The ground-state spin of Fe₆ as a triangular antiprism

All 6 sites are Fe³⁺ (s = 5/2). H = Σ J Sᵢ·Sⱼ over 12 bonds (model values, cm⁻¹):
J = 20 on 1–4, 1–5, 2–5, 2–6, 3–4, 3–6
J = 10 on 1–2, 1–3, 2–3, 4–5, 4–6, 5–6
Without diagonalizing, which total spin from 0 to 15 has the least energy E(S)? M is the total Sᶻ.

Bounds are rounded outwards (lower ones down, upper ones up). Differences and the percentage come from the printed bounds.

Lieb–Mattis fails on the loop 1–2–3–1, with its 3 antiferromagnetic bonds. A best collinear state turns 2, 4 down and frustrates 1–3, 1–5, 3–6, 5–6, for an energy −1125 + 2×375 = −375 and |M| = 5. Others tie with it at |M| = 0.

S(A) sums the spins on the sites A, and a ⊗ b → c gives the sizes of two spins and of their sum. In a coupled state Sᵢ acts as gᵢS(A) (projection theorem), with g = 1 at first. Joining A to B adds the energy K times the product S(A)·S(B), where K = Σ J gᵢgⱼ over the bonds between them:
  Align S(1,6) to 5: g = 1/2.
  Align S(2,4) to 5: g = 1/2.
  Align S(3,5) to 5: g = 1/2.
  S(1,6) with S(2,4), 5 ⊗ 5 → 5: product (30 − 30 − 30)/2 = −15, K = 2×10×(1/2)×(1/2) + 2×20×(1/2)×(1/2) = 15, energy −225; g scales by 1/2 and 1/2.
  S(1,2,4,6) with S(3,5), 5 ⊗ 5 → 0: product (0 − 30 − 30)/2 = −30, K = 4×10×(1/4)×(1/2) + 4×20×(1/4)×(1/2) = 15, energy −450.
So min E ≤ −225 − 450 = −675, with S = 0. A matrix-product state certifies E(0) ≤ −684.16. Any sector with a lower bound above that is out.

Split H − 45M into solvable pieces, whose minima add up to a lower bound. M′ is a piece's own M:
  5 S(1,2,5)² − 15M′ is least at spin 1/2: 5×0.75 − 15×(1/2) = −3.75; likewise S(1,3,4)², S(1,4,5)², S(2,3,6)², S(2,5,6)² and S(3,4,6)²
Bonds in several pieces get their full J: 2×10 = 20 on 1–4 (and bonds equivalent by symmetry). The pieces' fields total 3×15 = 45 on every site. Subtract the squares' s(s+1) terms, 787.5. The sum is −6×3.75 − 787.5 = −810, so at M = S, E(S) ≥ −810 + 45S. That reaches −684.16 at S ≈ 2.80, and excludes S ≥ 3.

A moment bound minimizes ⟨H⟩ requiring only ⟨O†O⟩ ≥ 0 for spin polynomials O of a given degree (at degree 3, scalars and vectors on connected sites), and that S² acts as S(S+1) in the moments used. Optimality adds two facts about a sector's lowest state: ⟨[H, Sᵢ·Sⱼ×Sₖ]⟩ = 0, and ⟨[O, [H, O]]⟩ ≥ 0 for O = Σ c Sᵢ·Sⱼ. Certified bounds on E(S) (costs are for S = 0), with a dash where one wasn't run:
S | multiplets | degree 1 (3 moments, <0.1 s) ≥ | degree 2 (20, <0.1 s) ≥ | + optimality (20, <0.1 s) ≥ | + degree 3 (91, 1 s) ≥ | trial ≤
0 | 111 | −787.51 | −689.30 | −689.01 | −684.37 | −684.16
1 | 315 | −772.51 | −674.54 | −674.31 | −669.46 | −669.24
2 | 475 | −742.51 | −644.89 | – | – | –
3 | 575 | −697.51 | −600.28 | – | – | –
The spins not listed are already excluded.

Degree 1 removes none; degree 2 removes S = 1 and 2. E(0) is enclosed to 0.21 cm⁻¹ (0.031% of 684.16). So the ground state has S = 0. The lowest level of another spin lies between −669.46 + 684.16 = 14.7 and −669.24 + 684.37 = 15.13 cm⁻¹ higher.

Uncertified, symmetrized ⟨Sᵢ·Sⱼ⟩ at S = 0 in the last relaxation (trial state in brackets), for one bond of each symmetry class: −3.26 (−3.30) on 1–2, −4.07 (−4.05) on 1–4.